LiH₃⁵⁺ as a chain with a short middle bond, lowest π state: a lower bound from the local energy, built term by term

An electron moves around these fixed nuclei, with positions (x, y, z) in bohr:
  1: charge 3 at (0, 0, −0.29)
  2: charge 1 at (0, 0, 1.27)
  3: charge 1 at (0, 0, 2.47)
  4: charge 1 at (0, 0, 4.03)
E is the lowest level that is odd in x. In atomic units, without the constant repulsion between the nuclei, H = −∇²/2 + V, where V is the sum over the nuclei of −(charge)/(distance from the nucleus). The lowest such state is χ = x times a positive function, as it has no nodes beyond those that its symmetry forces. Since ∇²χ = 0, ∇²(χf) = χΔf, where Δf = ∇²f + 2∇χ·∇f/χ.
A variational calculation with many Gaussians gives E ≈ −2.2847 (computed). The task is to prove a lower bound without a basis set.

Terms that are alike share a coefficient, and are written as sums:
  Σ is over all the nuclei
  Σ_A is over nucleus 1
  Σ_B is over nucleus 2
  Σ_C is over nucleus 3
  Σ_D is over nucleus 4
  Σ_K is over the pair (2, 3), 1.2 apart
  Σ_L is over the pair (1, 2), 1.6 apart
  Σ_M is over the pair (3, 4), 1.6 apart
Inside a sum, a is the electron's distance from the first nucleus and b from the second. So |∇a| = 1 and Δa = 4/a, and c = ∇a·∇b is the cosine of the angle between the directions to the two nuclei. Also r² = x² + y² + z².

The local energy of φ = χ exp(−S) is
  W = Hφ/φ = V + ΔS/2 − |∇S|²/2.
For any state ψ of this symmetry, integration by parts gives ⟨ψ|H − W|ψ⟩ = ∫|∇ψ − ψ∇φ/φ|²/2 ≥ 0, so E ≥ inf W (Barta's inequality). Here S must be finite inside the region. It may have cusps, but no kink across a surface, which would add a delta function to W. W is concave in the coefficients of S, so optimizing them is a convex problem with one constraint for each configuration, and only a few constraints are active. Adding a multiple of f to S changes W at the rate Δf/2 − ∇S·∇f. It can raise the best bound by at most its coefficient times the sum of these rates, weighted by the active constraints' Lagrange multipliers. Limits are for ε → 0⁺. Where W diverges, the constraint is that its leading coefficient is not negative, and the rates are those of that coefficient. The rates use the printed coefficients. Multipliers and optimized values are only computed. The multipliers add up to 1, apart from those where W diverges, and negligible ones are left out. “Proved” means that W ≥ the bound was verified for all configurations by interval arithmetic on boxes, with 1/r as a coordinate far away, and with each pole bounded through its coefficient. Proved bounds are rounded down, and the gaps and their percentages come from the bounds and E as printed.

Start with S = α Σ_A(a) + β Σ_B(a) + γ Σ_C(a) + δ Σ_D(a), a product of orbitals on all the nuclei. W's poles at the nuclei must not be negative, so α ≥ 3/2, β ≥ 1/2, γ ≥ 1/2 and δ ≥ 1/2. But far away all the ∇a are parallel, so |∇S|² tends to at least 9, and the best bound is only −9/2. S needs each cusp only near its own nucleus.

Each new term comes from a scan of simple ones, with additive constants sized from the variational calculation. Every candidate in turn is added, with all the coefficients roughly optimized, and one is picked by how close its bound comes to the computed E, with a penalty for a long formula. The other candidates shown are sampled afterwards, favouring those that gain, but leaving out any that beat it or nearly tie. Pairs of the candidates shown are tried too, though some may be skipped. A pair is kept only if it looks clearly better than those tried that include the term picked and have no tiny coefficient. The search also tries dropping a term that it added earlier, or changing any additive constant in it. These tries are reported only when they are adopted.

Round 1. About 350 candidates are tried for a term ηf, including these:
  f = ln(2 Σ_A(exp(−1.2a)) + Σ_B(exp(−1.2a)) + Σ_C(exp(−1.2a)) + Σ_D(exp(−1.2a))).
  f = ln(Σ(exp(−3a))), for which, with m for the sum, ∇m = Σ((−3 exp(−3a))∇a), Δm = Σ((9 − 12/a) exp(−3a)) and Δf = Δm/m − |∇m|²/m².
  f = Σ_M(a/(1 + b)), Δf = Σ_M(4/(a(1 + b)) − 4a/(b(1 + b)²) − 2c/(1 + b)² + 2a/(1 + b)³).
  f = Σ_M(b/(0.3 + a)), Δf = Σ_M(4/(b(0.3 + a)) − 4b/(a(0.3 + a)²) − 2c/(0.3 + a)² + 2b/(0.3 + a)³).
  f = ln(Σ(a)), for which, with m for the sum, ∇m = Σ((1)∇a), Δm = Σ(4/a) and Δf = Δm/m − |∇m|²/m².
With all the coefficients optimized again:
  f | best η | bound
  ln(2 Σ_A(exp(−1.2a)) + Σ_B(exp(−1.2a)) + Σ_C(exp(−1.2a)) + Σ_D(exp(−1.2a))) | −0.62 | −2.33
  ln(Σ(exp(−3a))) | −0.22 | −2.45
  Σ_M(a/(1 + b)) | −0.67 | −4.31
  Σ_M(b/(0.3 + a)) | −0.11 | −3.68
  ln(Σ(a)) | 8.4 | −2.75
Keep ln(2 Σ_A(exp(−1.2a)) + Σ_B(exp(−1.2a)) + Σ_C(exp(−1.2a)) + Σ_D(exp(−1.2a))), so that S = α Σ_A(a) + β Σ_B(a) + γ Σ_C(a) + δ Σ_D(a) + η ln(2 Σ_A(exp(−1.2a)) + Σ_B(exp(−1.2a)) + Σ_C(exp(−1.2a)) + Σ_D(exp(−1.2a))).
With η = −0.62, δ = 0, γ = 0.23, β = 0.047 and α = 0.9, E ≥ −2.332 is proved, which leaves a gap of 0.047 to the computed E.
At the optimum, the active constraints are:
  (1) (1.3, 0, 0.4), 1.5 from nucleus 1: multiplier 0.78
  (2) (0, 0, −1.07), 0.78 from nucleus 1: multiplier 0.18
  (3) (0, 0, 3.1), 0.63 from nucleus 3: multiplier 0.02
  (4) (0, 0, 1.5), 0.23 from nucleus 2: multiplier 0.02

Round 2. About 300 candidates are tried for a term ζf, including these:
  f = Σ_L((a − b)⁴), Δf = Σ_L(16(a − b)³/a − 16(a − b)³/b + 24(1 − c)(a − b)²).
  f = Σ_M((a − b)²), Δf = Σ_M(20 − 8a/b − 8b/a − 4c).
  f = Σ_K(a/(a + b)), Δf = Σ_K(4/(a(a + b)) − 2(3 + c)/(a + b)² − 4a/(b(a + b)²) + 4a(1 + c)/(a + b)³).
  f = Σ_B(a²/(3 + a)), Δf = Σ_B(10/(3 + a) − 8a/(3 + a)² + 2a²/(3 + a)³).
  f = √(5 + r²), Δf = 5/√(5 + r²) − r²/((5 + r²)√(5 + r²)).
  f = Σ_M(ln(5 + ab)), Δf = Σ_M(4a/(b(5 + ab)) + 4b/(a(5 + ab)) + 2c/(5 + ab) − a²/(5 + ab)² − b²/(5 + ab)² − 2abc/(5 + ab)²).
  f = 1/(2 + r²), Δf = 8r²/(2 + r²)³ − 10/(2 + r²)².
The rates are left out, because not all their weighted sums are reliable.
With all the coefficients optimized again:
  f | best ζ | bound
  Σ_L((a − b)⁴) | −0.0038 | −2.316
  Σ_M((a − b)²) | no gain (meaning under about 1% of what is left to gain)
  Σ_K(a/(a + b)) | 0.12 | −2.329
  Σ_B(a²/(3 + a)) | 0.49 | −2.317
  √(5 + r²) | 0.21 | −2.319
  Σ_M(ln(5 + ab)) | −0.31 | −2.327
  1/(2 + r²) | 0.29 | −2.312
Some of their pairs, including the one that looked best, as ζf + κg:
  f | g | best ζ, κ | bound
  Σ_L((a − b)⁴) | √(5 + r²) | −0.0048, 0.22 | −2.295
  Σ_K(a/(a + b)) | 1/(2 + r²) | 0.039, 0.29 | −2.312
  Σ_M((a − b)²) | √(5 + r²) | 0.032, 0.20 | −2.318
  Σ_L((a − b)⁴) | 1/(2 + r²) | −0.0032, 0.26 | −2.302
Keep Σ_L((a − b)⁴) and √(5 + r²), so that S = α Σ_A(a) + β Σ_B(a) + γ Σ_C(a) + δ Σ_D(a) + η ln(2 Σ_A(exp(−1.2a)) + Σ_B(exp(−1.2a)) + Σ_C(exp(−1.2a)) + Σ_D(exp(−1.2a))) + ζ Σ_L((a − b)⁴) + κ√(5 + r²).
With κ = 0.22, ζ = −0.005, η = −0.6, δ = 0.135, γ = 0.09, β = 0.034 and α = 0.818, E ≥ −2.2956 is proved, which leaves a gap of 0.011.
At the optimum, the active constraints are:
  (1) (1.9, 0, 0.6), 2.0 from nucleus 2: multiplier 0.57
  (2) (0.76, 0, −0.32), 0.76 from nucleus 1: multiplier 0.31
  (3) (0.5, 0, 1.5), 0.55 from nucleus 2: multiplier 0.07
  (4) (0.6, 0, 0.7), 0.83 from nucleus 2: multiplier 0.05

Round 3. About 290 candidates are tried for a term νf, including these:
  f = Σ_M(ln(2 + ab)), Δf = Σ_M(4a/(b(2 + ab)) + 4b/(a(2 + ab)) + 2c/(2 + ab) − a²/(2 + ab)² − b²/(2 + ab)² − 2abc/(2 + ab)²).
  f = z/(2 + r²), Δf = 8r²z/(2 + r²)³ − 14z/(2 + r²)².
  f = Σ_M(1/(5 + ab)), Δf = Σ_M(−4a/(b(5 + ab)²) − 4b/(a(5 + ab)²) − 2c/(5 + ab)² + 2a²/(5 + ab)³ + 2b²/(5 + ab)³ + 4abc/(5 + ab)³).
  f = Σ_L(a/(1 + b)), Δf = Σ_L(4/(a(1 + b)) − 4a/(b(1 + b)²) − 2c/(1 + b)² + 2a/(1 + b)³).
With all the coefficients optimized again:
  f | rates at (1), (2), (3), (4) | weighted sum | best ν | bound
  Σ_M(ln(2 + ab)) | −0.18, −0.15, 1.4, 0.66 | −0.018 | −0.22 | −2.2914
  z/(2 + r²) | 0.0040, 0.30, −0.29, −0.53 | 0.048 | 0.060 | −2.2922
  Σ_M(1/(5 + ab)) | 0.0138, 0.0106, −0.103, −0.0370 | 0.0021 | 1.5 | −2.2925
  Σ_L(a/(1 + b)) | −0.098, 0.33, −1.7, −0.065 | −0.076 | −0.033 | −2.2937
Keep Σ_M(ln(2 + ab)), so that S = α Σ_A(a) + β Σ_B(a) + γ Σ_C(a) + δ Σ_D(a) + η ln(2 Σ_A(exp(−1.2a)) + Σ_B(exp(−1.2a)) + Σ_C(exp(−1.2a)) + Σ_D(exp(−1.2a))) + ζ Σ_L((a − b)⁴) + κ√(5 + r²) + ν Σ_M(ln(2 + ab)).
With ν = −0.22, κ = 0.18, ζ = −0.0046, η = −0.62, δ = 0.069, γ = 0.266, β = 0.0374 and α = 0.798, E ≥ −2.2917 is proved, which leaves a gap of 0.0070.
At the optimum, the active constraints are:
  (1) (2.1, 0, 0.6), 2.2 from nucleus 2: multiplier 0.427
  (2) (0.8, 0, −0.35), 0.80 from nucleus 1: multiplier 0.32
  (3) (0.8, 0, 0.6), 1.0 from nucleus 2: multiplier 0.17
  (4) (0.56, 0, 1.58), 0.64 from nucleus 2: multiplier 0.06
  (5) (1.9, 0, −2), 2.6 from nucleus 1: multiplier 0.02
  (6) (0, 0, 4.3), 0.27 from nucleus 4: multiplier 0.003

Round 4. About 290 candidates are tried for a term τf, including these:
  f = ln(Σ(1/(0.5 + a)²)), for which, with m for the sum, ∇m = Σ((−2/(0.5 + a)³)∇a), Δm = Σ(6/(0.5 + a)⁴ − 8/(a(0.5 + a)³)) and Δf = Δm/m − |∇m|²/m².
  f = Σ_K(1/(a + b)), Δf = Σ_K(−4/(a(a + b)²) − 4/(b(a + b)²) + 4(1 + c)/(a + b)³).
  f = ln(Σ_A(exp(−2a)) + 0.5 Σ_B(exp(−2a)) + Σ_C(exp(−2a)) + Σ_D(exp(−2a))).
  f = ln(Σ(1/(1 + a²))), for which, with m for the sum, ∇m = Σ((−2a/(1 + a²)²)∇a), Δm = Σ(8a²/(1 + a²)³ − 10/(1 + a²)²) and Δf = Δm/m − |∇m|²/m².
With all the coefficients optimized again:
  f | rates at (1), (2), (3), (4), (5), (6) | weighted sum | best τ | bound
  ln(Σ(1/(0.5 + a)²)) | 0.59, −0.18, −0.40, −1.6, 0.75, −10 | 0.015 | 0.0069 | −2.2913
  Σ_K(1/(a + b)) | 0.075, 0.049, −0.11, −0.99, 0.044, 0.12 | −0.029 | −0.022 | −2.2911
  ln(Σ_A(exp(−2a)) + 0.5 Σ_B(exp(−2a)) + Σ_C(exp(−2a)) + Σ_D(exp(−2a))) | 1.76, −1.41, −0.616, −2.69, 2.36, −10.5 | 0.050 | 0.058 | −2.2893
  ln(Σ(1/(1 + a²))) | 0.59, −0.41, −0.58, −1.4, 0.78, −2.3 | −0.053 | −0.027 | −2.2902
Keep ln(Σ_A(exp(−2a)) + 0.5 Σ_B(exp(−2a)) + Σ_C(exp(−2a)) + Σ_D(exp(−2a))), so that S = α Σ_A(a) + β Σ_B(a) + γ Σ_C(a) + δ Σ_D(a) + η ln(2 Σ_A(exp(−1.2a)) + Σ_B(exp(−1.2a)) + Σ_C(exp(−1.2a)) + Σ_D(exp(−1.2a))) + ζ Σ_L((a − b)⁴) + κ√(5 + r²) + ν Σ_M(ln(2 + ab)) + τ ln(Σ_A(exp(−2a)) + 0.5 Σ_B(exp(−2a)) + Σ_C(exp(−2a)) + Σ_D(exp(−2a))).
With τ = 0.06, ν = −0.23, κ = 0.18, ζ = −0.003, η = −0.765, δ = 0.04, γ = 0.301, β = 0.01 and α = 0.7668, E ≥ −2.2895 is proved, which leaves a gap of 0.0048.
At the optimum, the active constraints are:
  (1) (0.88, 0, −0.1), 0.90 from nucleus 1: multiplier 0.518
  (2) (2.4, 0, 0.4), 2.5 from nucleus 1: multiplier 0.24
  (3) (2, 0, 1), 2.0 from nucleus 2: multiplier 0.18
  (4) (0.33, 0, 1.62), 0.48 from nucleus 2: multiplier 0.06
  (5) (0, 0, 4.3), 0.27 from nucleus 4: multiplier 0.002

Round 5. About 270 candidates are tried for a term ξf, including these:
  f = ln(Σ(1/(5 + a)²)), for which, with m for the sum, ∇m = Σ((−2/(5 + a)³)∇a), Δm = Σ(6/(5 + a)⁴ − 8/(a(5 + a)³)) and Δf = Δm/m − |∇m|²/m².
  f = Σ_C(1/(5 + a²)), Δf = Σ_C(8a²/(5 + a²)³ − 10/(5 + a²)²).
  f = Σ_M((a − b)³), Δf = Σ_M(−12a²/b + 48a + 12b²/a − 48b − 12ac + 12bc).
  f = Σ_L(a/(a + b)), Δf = Σ_L(4/(a(a + b)) − 2(3 + c)/(a + b)² − 4a/(b(a + b)²) + 4a(1 + c)/(a + b)³).
  f = ln(0.03 Σ_A(exp(−1.5a)) + Σ_B(exp(−1.5a)) + Σ_C(exp(−1.5a)) + Σ_D(exp(−1.5a))).
  f = √(0.5 + r²), Δf = 5/√(0.5 + r²) − r²/((0.5 + r²)√(0.5 + r²)).
  f = Σ_M((a − b)⁴), Δf = Σ_M(16(a − b)³/a − 16(a − b)³/b + 24(1 − c)(a − b)²).
The rates are left out, because not all their weighted sums are reliable.
With all the coefficients optimized again:
  f | best ξ | bound
  ln(Σ(1/(5 + a)²)) | 0.28 | −2.2890
  Σ_C(1/(5 + a²)) | 0.42 | −2.2886
  Σ_M((a − b)³) | 0.0047 | −2.2892
  Σ_L(a/(a + b)) | −0.062 | −2.2888
  ln(0.03 Σ_A(exp(−1.5a)) + Σ_B(exp(−1.5a)) + Σ_C(exp(−1.5a)) + Σ_D(exp(−1.5a))) | 0.061 | −2.2877
  √(0.5 + r²) | 0.041 | −2.2884
  Σ_M((a − b)⁴) | −0.0023 | −2.2887
Keep ln(0.03 Σ_A(exp(−1.5a)) + Σ_B(exp(−1.5a)) + Σ_C(exp(−1.5a)) + Σ_D(exp(−1.5a))), so that S = α Σ_A(a) + β Σ_B(a) + γ Σ_C(a) + δ Σ_D(a) + η ln(2 Σ_A(exp(−1.2a)) + Σ_B(exp(−1.2a)) + Σ_C(exp(−1.2a)) + Σ_D(exp(−1.2a))) + ζ Σ_L((a − b)⁴) + κ√(5 + r²) + ν Σ_M(ln(2 + ab)) + τ ln(Σ_A(exp(−2a)) + 0.5 Σ_B(exp(−2a)) + Σ_C(exp(−2a)) + Σ_D(exp(−2a))) + ξ ln(0.03 Σ_A(exp(−1.5a)) + Σ_B(exp(−1.5a)) + Σ_C(exp(−1.5a)) + Σ_D(exp(−1.5a))).
With ξ = 0.06, τ = 0.07, ν = −0.17, κ = 0.194, ζ = −0.003, η = −0.7985, δ = 0.092, γ = 0.219, β = 0.08545 and α = 0.7585, E ≥ −2.2879 is proved, which leaves a gap of 0.0032.

In all, S = 0.7585 Σ_A(a) + 0.08545 Σ_B(a) + 0.219 Σ_C(a) + 0.092 Σ_D(a) − 0.7985 ln(2 Σ_A(exp(−1.2a)) + Σ_B(exp(−1.2a)) + Σ_C(exp(−1.2a)) + Σ_D(exp(−1.2a))) − 0.003 Σ_L((a − b)⁴) + 0.194√(5 + r²) − 0.17 Σ_M(ln(2 + ab)) + 0.07 ln(Σ_A(exp(−2a)) + 0.5 Σ_B(exp(−2a)) + Σ_C(exp(−2a)) + Σ_D(exp(−2a))) + 0.06 ln(0.03 Σ_A(exp(−1.5a)) + Σ_B(exp(−1.5a)) + Σ_C(exp(−1.5a)) + Σ_D(exp(−1.5a)))
gives E ≥ −2.2879. The gap is 0.14% of the binding energy, −E.